A donor in a flat parabolic wire

The confinement has ω_x = 4. In effective atomic units and without spin, H = ½p² + 8x² − 1/r. Enclose E, the lowest level with even parity under x → −x and even parity under y → −y, in the 2D continuum.

Bounds, including intermediate ones, are rounded outwards (lower ones down, upper ones up). Gaps and percentages come from the printed numbers.

Expanded, H = H₀ − 1/r with H₀ = ½p² + 8x². Its normal modes have Ω = 4 along x, and motion along y is free. So its spectrum in the sector starts at E₀ = 2.

Dropping the harmonic terms leaves the Coulomb level n = 1/2, so E ≥ −2. Giving 0.43p² to the attraction puts its level n = 1/2 at −2/0.86. Then H₀ − 0.43p² starts at 2·√0.14 ≥ 0.748. Together, E ≥ −1.578. From above, the trial function e^(−λr) with n, abs(m) = 1/2, 0 has ⟨H⟩ = 0.5λ² − 2λ + 6/λ², and λ = 2.6 gives E ≤ −0.932.

To prove E ≥ ε, show that H − ε has no negative eigenvalue. For a share t of the kinetic energy, write H − ε = [t(p² + λ²)/2 − 1/r] + W. The bracket is diagonal in the Sturmians, which are Coulomb functions with the common exponent λ and ⟨1/r⟩ = 1. Its entries are tλn − 1, with n = radial nodes + |m| + ½, so only the first few are negative. If W ≥ 0, then W ≥ WP(PWP)⁻¹PW for any projector P (Aronszajn), and with P on a few Sturmians that leaves a finite matrix. For one function φ, with w = ⟨s, Wφ⟩ on each Sturmian s, the determinant changes sign, so that one negative eigenvalue is lifted, if ⟨φ, Wφ⟩ + Σw²/(tλn − 1) < 0. Sturmians left out of a table have w = 0.

Take t = 0.57, λ = 3 and ε = −1.254. Then H₀ − 0.285p² starts at 2·√0.43 ≥ 1.3114. That is at least ε + tλ²/2 = 1.311, so W ≥ 0. For the single Sturmian φ with n, abs(m) = 1/2, 0,
  Wφ = [0.645/r − 3.246 + 8x²]φ.
The table has each operator's element between s and φ at λ = 1. By scaling, w is their sum with the weights −3.246/3 = −1.082 and 8/3³ ≈ 0.29630, plus 0.645 for s = φ.
s (n, abs(m)) | overlap | x² | w | tλn − 1 | w²/(tλn − 1)
1/2, 0 | 1/2 | 3/8 | 0.2151 | −0.145 | −0.3191
3/2, 0 | −1/2 | −9/8 | 0.2077 | 1.565 | 0.02757
5/2, 0 | 0 | 9/8 | 0.3333 | 3.275 | 0.03392
5/2, 2 | 0 | 5√3/8 | 0.3208 | 3.275 | 0.03142
7/2, 0 | 0 | −3/8 | −0.1111 | 4.985 | 0.002476
7/2, 2 | 0 | −√15/8 | −0.1434 | 4.985 | 0.004125
The last column and ⟨φ, Wφ⟩ = 0.2151 add up to −0.0045 < 0. That lifts the bracket's only negative entry, so E ≥ −1.254.

A mixture φ = Σ c·s does better, at t = 0.72, λ = 2.5 and ε = −1.2. Then H₀ − 0.36p² starts at 2·√0.28 ≥ 1.0583. That covers ε + tλ²/2 = 1.05. With ⟨X⟩ for ⟨s, Xφ⟩ at λ = 2.5,
  w = ⟨s, Wφ⟩ = 0.7·n·c − 1.925⟨1⟩ + 8⟨x²⟩.
s (n, abs(m)) | c | ⟨1⟩ | ⟨x²⟩ | w | tλn − 1 | w²/(tλn − 1)
1/2, 0 | 10 | 1.800 | 0.1680 | 1.379 | −0.1 | −19.02
3/2, 0 | 1 | −1.400 | −0.4080 | 0.4810 | 1.7 | 0.14
5/2, 0 | 0 | −0.4000 | 0.2160 | 2.498 | 3.5 | 1.783
5/2, 2 | 0 | 0 | 0.3464 | 2.771 | 3.5 | 2.194
7/2, 0 | 0 | 0 | 0.1200 | 0.9600 | 5.3 | 0.1739
7/2, 2 | 0 | 0 | 0.03098 | 0.2478 | 5.3 | 0.012
9/2, 0 | 0 | 0 | −0.09600 | −0.7680 | 7.1 | 0.083
9/2, 2 | 0 | 0 | −0.10733 | −0.8586 | 7.1 | 0.10
Here Σ cw = 14.27 and the last column sums to −14.53. Their total is negative, so E ≥ −1.2.

Now P takes all Sturmians with n ≤ N. The upper bound is Rayleigh–Ritz's in the same shells, with its own λ, and both are checked in interval arithmetic.
N | functions | λ | t | lower | upper | gap/binding | seconds, given λ
1/2 | 1 | 3 | 0.57 | −1.254 | −0.93 | 0.10 | 0.02
3/2 | 2 | 4.5 | 0.286 | −1.216 | −1.04 | 0.056 | 0.02
5/2 | 4 | 3.5 | 0.436 | −1.169 | −1.138 | 0.0098 | 0.03
9/2 | 9 | 4 | 0.346 | −1.1565 | −1.1532 | 0.0010 | 0.03
13/2 | 16 | 4 | 0.34 | −1.15485 | −1.15438 | 1.5e-4 | 0.02
19/2 | 30 | 4 | 0.346 | −1.154500 | −1.1544727 | 8.7e-6 | 0.04
27/2 | 56 | 5 | 0.23 | −1.15448220 | −1.15448147 | 2.3e-7 | 0.03
λ and t are only roughly tuned in each row, so a row can do worse than an earlier bound. The binding energy obeys 3.15448147 ≤ E₀ − E ≤ 3.15448220, and relative gaps use its lower end. The earlier lower bounds fall short of the best upper one by 27% (free atom), 13% (shared kinetic energy), 3.2% (one-function projection) and 1.4% (mixture). For a host like CdTe (mass 0.1, permittivity 10) the energy unit is 27.2 meV, so this level lies about 85.8 meV below E₀.

Perturbation theory from −2 adds 1.5 at first order, and −159/64 (|m| = 0) and −85/64 (|m| = 2) at second order. Its total, −4.31, is below the best lower bound by 100% of the binding energy.

Keeping only the lowest angular momenta, at N = 13/2 and the same λ, with t searched afresh:
max abs(m) | its weight in ψ at N = 27/2 (uncertified) | lower | upper
0 | 0.9857 | −1.181 | −1.061
2 | 0.0137 | −1.1569 | −1.1487
4 | 5.2e-4 | −1.15498 | −1.15393

The best Ritz function's moments (uncertified), with the first trial's in brackets, are ⟨1/r⟩ ≈ 4.83 (5.20), ⟨x²⟩ ≈ 0.0789 (0.111) and ⟨y²⟩ ≈ 0.138 (0.111).

Varying a factor on the confining frequencies:
factor | E₀ | binding at least | at most
0.3 | 0.6 | 2.4831 | 2.4833
0.7 | 1.4 | 2.9111 | 2.9112
1 | 2 | 3.1544 | 3.1545
1.4 | 2.8 | 3.4212 | 3.4214

The sector's lowest level of H + gx² is concave in g, and its slope is the mean ⟨x²⟩. So the chords between lower bounds at ±g and E ≤ −1.15448147 enclose that mean.
g | lower at g | lower at −g | mean ≥ | ≤
2 | −1.00279062 | −1.31952109 | 0.0758 | 0.0826
0.2 | −1.13877629 | −1.17031990 | 0.07852 | 0.07920
0.02 | −1.15290574 | −1.15605997 | 0.07878 | 0.07893